From D towards DQG, one inequality at a time: 1H-tetrazole (CH₂N₄), (4e, 4o)

The model geometry is planar Cs, with these bond lengths in Å: C–N1 1.30; C–N4 1.35; N1–N2 1.33; N2–N3 1.26; N3–N4 1.34; C–H1 1.07; N4–H2 1.01. Angles: N1–C–N4 108°, N3–N4–C 107°, H1–C–N4 125°, H2–N4–C 131°. H is the Coulomb Hamiltonian of 4 electrons in the 4 natural orbitals of a ¹A′ CASSCF/cc-pVDZ solution, with 16 inner orbitals (14 a′, 2 a″) kept full. This finite model is defined by its integrals in double precision, and its lower bounds say nothing about the continuum.

Orbitals (Cs labels; main atomic weights):
1 (a′): σ(N1–N2); N2 2p 44%, N1 2p 44%
2 (a″): π(N1–N2); N1 2p 49%, N2 2p 35%
3 (a″): π*(C–N, N–N); N2 2p 36%, N1 2p 34%
4 (a′): σ*(N1–N2); N1 2p 36%, N2 2p 35%

The determinant Φ with occupations |2200⟩ lies at −256.7762 hartree. E is H's lowest singlet eigenvalue, in millihartree (mEh) from there, and −E will be called the correlation energy. Starting from the D lower bound, how much does each short violated inequality of type Q or G buy?

Energy bounds are rounded outwards (lower ones down, upper ones up). The gaps and percentages that follow come from the printed numbers.

⟨H⟩ is linear in the one- and two-electron density matrices (the moments), so its minimum under conditions that every state obeys is a lower bound, here certified in interval arithmetic. The minimizing moments are called the optimum. With annihilators a, occupations n = a†a and their total N, ⟨B†B⟩ ≥ 0 for any linear combination B of monomials aa (D), a†a† (Q) or a†a (G). The moments are spin-invariant, and obey the sum rules ⟨X(N − 4)⟩ = ⟨XS_z⟩ = 0 for X = 1 or a†a.

Full CI (12 ¹A′ functions) gives a state Ψ with the leading weights |2200⟩ 0.972, |1111⟩ 0.011, |2020⟩ 0.0093, |0202⟩ 0.0069, |0022⟩ 0.00028 and occupations 1.975, 1.970, 0.030, 0.026. Ψ proves E ≤ −53.320 and is numerically exact, so a lower bound's gap to that is its own slack. D gives E ≥ −270.4, a gap of 407% of the correlation energy, and DQG gives E ≥ −54.311 (1.9%, in 0.04 s). Each step below finds a few monomials that expose a violation in the last optimum, imposes the condition on all their combinations (a small block of its matrix), and minimizes again. Progress is given as a share of the way from D to DQG. Moments are uncertified, and those of the D optimum include the occupations 1.904, 1.902, 0.098, 0.096.

Step 1. The optimum violates G on orbitals 1 [σ(N1–N2)] and 2 [π(N1–N2)]. For B = a†₁↑a₂↓, B†B = (1−n₁↑)n₂↓ = n₂↓ − n₁↑n₂↓ has the mean 0.009 in Ψ, but −0.948 in that optimum. Then E ≥ −233.6, up by 36.8, and 17% of the way.

Step 2. The optimum violates G on orbitals 1 [σ(N1–N2)] and 2 [π(N1–N2)]. Take B₁ = a†₂↑a₁↓ and B₂ = a†₁↑a₂↓.
rounded mean of | Ψ | after step 1
B₁†B₁ = n₁↓(1−n₂↑) = n₁↓ − n₁↓n₂↑ | 0.011 | 0.000
B₂†B₂ = (1−n₁↑)n₂↓ = n₂↓ − n₁↑n₂↓ | 0.009 | 0.000
B₁†B₂ = a†₁↓a₂↑a†₁↑a₂↓ = −a†₁↑a†₁↓a₂↓a₂↑ | −0.002 | 0.948
In the last column B₁ has a mean square of about zero, which by Cauchy–Schwarz leaves no room for such a cross term. For B = B₁ − B₂, ⟨B†B⟩ = 0.000 + 0.000 − 2×0.948 = −1.896, against 0.024 in Ψ. Then E ≥ −184.4, up by 49.2, and 40% of the way.

Step 3. The optimum violates G on orbitals 1 [σ(N1–N2)], 2 [π(N1–N2)], 3 [π*(C–N, N–N)] and 4 [σ*(N1–N2)]. Take B₁ = a†₄↓a₁↓, B₂ = a†₂↓a₃↓ and B₃ = a†₁↑a₄↑.
rounded mean of | Ψ | after step 2
B₁†B₁ = n₁↓(1−n₄↓) = n₁↓ − n₁↓n₄↓ | 0.987 | 0.947
B₂†B₂ = (1−n₂↓)n₃↓ = n₃↓ − n₂↓n₃↓ | 0.015 | 0.053
B₃†B₃ = (1−n₁↑)n₄↑ = n₄↑ − n₁↑n₄↑ | 0.012 | 0.053
B₁†B₂ = a†₁↓a₄↓a†₂↓a₃↓ = −a†₁↓a†₂↓a₄↓a₃↓ | 0.041 | 0.223
B₁†B₃ = a†₁↓a₄↓a†₁↑a₄↑ = a†₁↑a†₁↓a₄↓a₄↑ | −0.083 | −0.223
B₂†B₃ = a†₃↓a₂↓a†₁↑a₄↑ = −a†₁↑a†₃↓a₄↑a₂↓ | −0.007 | 0.004
For B = B₁ − 2B₂ + 2B₃, the last column gives ⟨B†B⟩ = 0.947 + 4×0.053 + 4×0.053 − 4×0.223 − 4×0.223 − 8×0.004 = −0.445, against 0.655 in Ψ. Then E ≥ −158.7, up by 25.7, and 52% of the way.

Step 4. The optimum violates G on orbitals 3 [π*(C–N, N–N)] and 4 [σ*(N1–N2)]. For B = a†₃↑a₄↓, B†B = (1−n₃↑)n₄↓ = n₄↓ − n₃↑n₄↓ has the mean 0.009 in Ψ, but −0.021 in that optimum. Then E ≥ −149.8, up by 8.9, and 56% of the way.

Step 5. The optimum violates G on orbitals 1 [σ(N1–N2)] and 4 [σ*(N1–N2)]. Take B₁ = a†₁↑a₄↓ and B₂ = a†₁↑a₁↓.
rounded mean of | Ψ | after step 4
B₁†B₁ = (1−n₁↑)n₄↓ = n₄↓ − n₁↑n₄↓ | 0.007 | 0.034
B₂†B₂ = (1−n₁↑)n₁↓ = n₁↓ − n₁↑n₁↓ | 0.005 | −0.008
B₁†B₂ = (1 − n₁↑)a†₄↓a₁↓ | 0.000 | 0.069
The last column's −0.008 for B₂ is already impossible, and the cross term makes it worse. For B = B₁ − B₂, ⟨B†B⟩ = 0.034 − 0.008 − 2×0.069 = −0.112, against 0.012 in Ψ. Then E ≥ −146.4, up by 3.4, and 57% of the way.

Step 6. The optimum violates G on orbitals 1 [σ(N1–N2)], 2 [π(N1–N2)], 3 [π*(C–N, N–N)] and 4 [σ*(N1–N2)]. Take B₁ = a†₃↓a₂↓, B₂ = a†₂↑a₃↑ and B₃ = a†₁↑a₄↑.
rounded mean of | Ψ | after step 5
B₁†B₁ = n₂↓(1−n₃↓) = n₂↓ − n₂↓n₃↓ | 0.984 | 0.948
B₂†B₂ = (1−n₂↑)n₃↑ = n₃↑ − n₂↑n₃↑ | 0.015 | 0.052
B₃†B₃ = (1−n₁↑)n₄↑ = n₄↑ − n₁↑n₄↑ | 0.012 | 0.035
B₁†B₂ = a†₂↓a₃↓a†₂↑a₃↑ = a†₂↑a†₂↓a₃↓a₃↑ | −0.096 | −0.216
B₁†B₃ = a†₂↓a₃↓a†₁↑a₄↑ = −a†₁↑a†₂↓a₄↑a₃↓ | 0.059 | 0.183
B₂†B₃ = a†₃↑a₂↑a†₁↑a₄↑ = −a†₁↑a†₃↑a₄↑a₂↑ | −0.011 | 0.002
For B = B₁ + 2B₂ − 2B₃, the last column gives ⟨B†B⟩ = 0.948 + 4×0.052 + 4×0.035 − 4×0.216 − 4×0.183 − 8×0.002 = −0.316, against 0.560 in Ψ. Then E ≥ −128.8, up by 17.6, and 66% of the way.

Step 7. The optimum violates Q on orbitals 2 [π(N1–N2)] and 3 [π*(C–N, N–N)]. Take B₁ = a†₂↑a†₂↓ and B₂ = a†₂↑a†₃↓.
rounded mean of | Ψ | after step 6
B₁†B₁ = (1−n₂↑)(1−n₂↓) = 1 − n₂↑ − n₂↓ + n₂↑n₂↓ | 0.010 | 0.027
B₂†B₂ = (1−n₂↑)(1−n₃↓) = 1 − n₂↑ − n₃↓ + n₂↑n₃↓ | 0.005 | 0.001
B₁†B₂ = −(1 − n₂↑)a†₃↓a₂↓ | 0.000 | −0.060
In the last column the cross term's size exceeds the Cauchy–Schwarz limit √(0.027×0.001) = 0.005. For B = B₁ + B₂, ⟨B†B⟩ = 0.027 + 0.001 − 2×0.060 = −0.092, against 0.015 in Ψ. Then E ≥ −127.7, up by 1.1, and 66% of the way.

Step 8. The optimum violates Q on orbitals 1 [σ(N1–N2)] and 4 [σ*(N1–N2)]. Take B₁ = a†₁↑a†₁↓ and B₂ = a†₁↑a†₄↓.
rounded mean of | Ψ | after step 7
B₁†B₁ = (1−n₁↑)(1−n₁↓) = 1 − n₁↑ − n₁↓ + n₁↑n₁↓ | 0.007 | 0.014
B₂†B₂ = (1−n₁↑)(1−n₄↓) = 1 − n₁↑ − n₄↓ + n₁↑n₄↓ | 0.005 | 0.000
B₁†B₂ = −(1 − n₁↑)a†₄↓a₁↓ | 0.000 | −0.027
In the last column B₂ has a mean square of about zero, which by Cauchy–Schwarz leaves no room for such a cross term. For B = B₁ + B₂, ⟨B†B⟩ = 0.014 + 0.000 − 2×0.027 = −0.040, against 0.012 in Ψ. Then E ≥ −126.1, up by 1.6, and 67% of the way.

Step 9. The optimum violates G on orbitals 1 [σ(N1–N2)], 2 [π(N1–N2)], 3 [π*(C–N, N–N)] and 4 [σ*(N1–N2)]. Take B₁ = a†₄↑a₂↓ and B₂ = a†₁↑a₃↓.
rounded mean of | Ψ | after step 8
B₁†B₁ = n₂↓(1−n₄↑) = n₂↓ − n₂↓n₄↑ | 0.976 | 0.957
B₂†B₂ = (1−n₁↑)n₃↓ = n₃↓ − n₁↑n₃↓ | 0.004 | 0.016
B₁†B₂ = a†₂↓a₄↑a†₁↑a₃↓ = a†₁↑a†₂↓a₄↑a₃↓ | −0.059 | −0.170
In the last column the cross term's size exceeds the Cauchy–Schwarz limit √(0.957×0.016) = 0.124. For B = B₁ + 4B₂, ⟨B†B⟩ = 0.957 + 16×0.016 − 8×0.170 = −0.147, against 0.568 in Ψ. Then E ≥ −124.6, up by 1.5, and 67% of the way.

Step 10. The optimum violates G on orbitals 3 [π*(C–N, N–N)] and 4 [σ*(N1–N2)]. Take B₁ = a†₄↑a₃↓ and B₂ = a†₃↑a₄↓.
rounded mean of | Ψ | after step 9
B₁†B₁ = n₃↓(1−n₄↑) = n₃↓ − n₃↓n₄↑ | 0.011 | 0.008
B₂†B₂ = (1−n₃↑)n₄↓ = n₄↓ − n₃↑n₄↓ | 0.009 | 0.004
B₁†B₂ = a†₃↓a₄↑a†₃↑a₄↓ = −a†₃↑a†₃↓a₄↓a₄↑ | −0.002 | −0.029
In the last column the cross term's size exceeds the Cauchy–Schwarz limit √(0.008×0.004) = 0.006. For B = B₁ + B₂, ⟨B†B⟩ = 0.008 + 0.004 − 2×0.029 = −0.046, against 0.016 in Ψ. Then E ≥ −122.5, up by 2.1, and 68% of the way.

Some later steps, taken in the same way:
step | type | the block's lowest eigenvalue | E ≥ | of the way | gap over −E
15 | Q | −0.0079 | −107.1 | 76% | 101%
20 | Q | −0.0055 | −101.3 | 78% | 90%
30 | G | −0.0016 | −100.2 | 79% | 88%
40 | G | −0.000081 | −100.0 | 79% | 88%

At step 10, withdrawing the block of step 1, 2, 3, 4, 5, 6, 7, 8, 9 or 10 would cost under 0.1, 50.5, 31.1, under 0.1, under 0.1, 22.0, 0.7, 0.9, 2.9 or 2.1 mEh. After step 40, the whole matrices still have an eigenvalue of −0.016 in Q and −0.096 in G.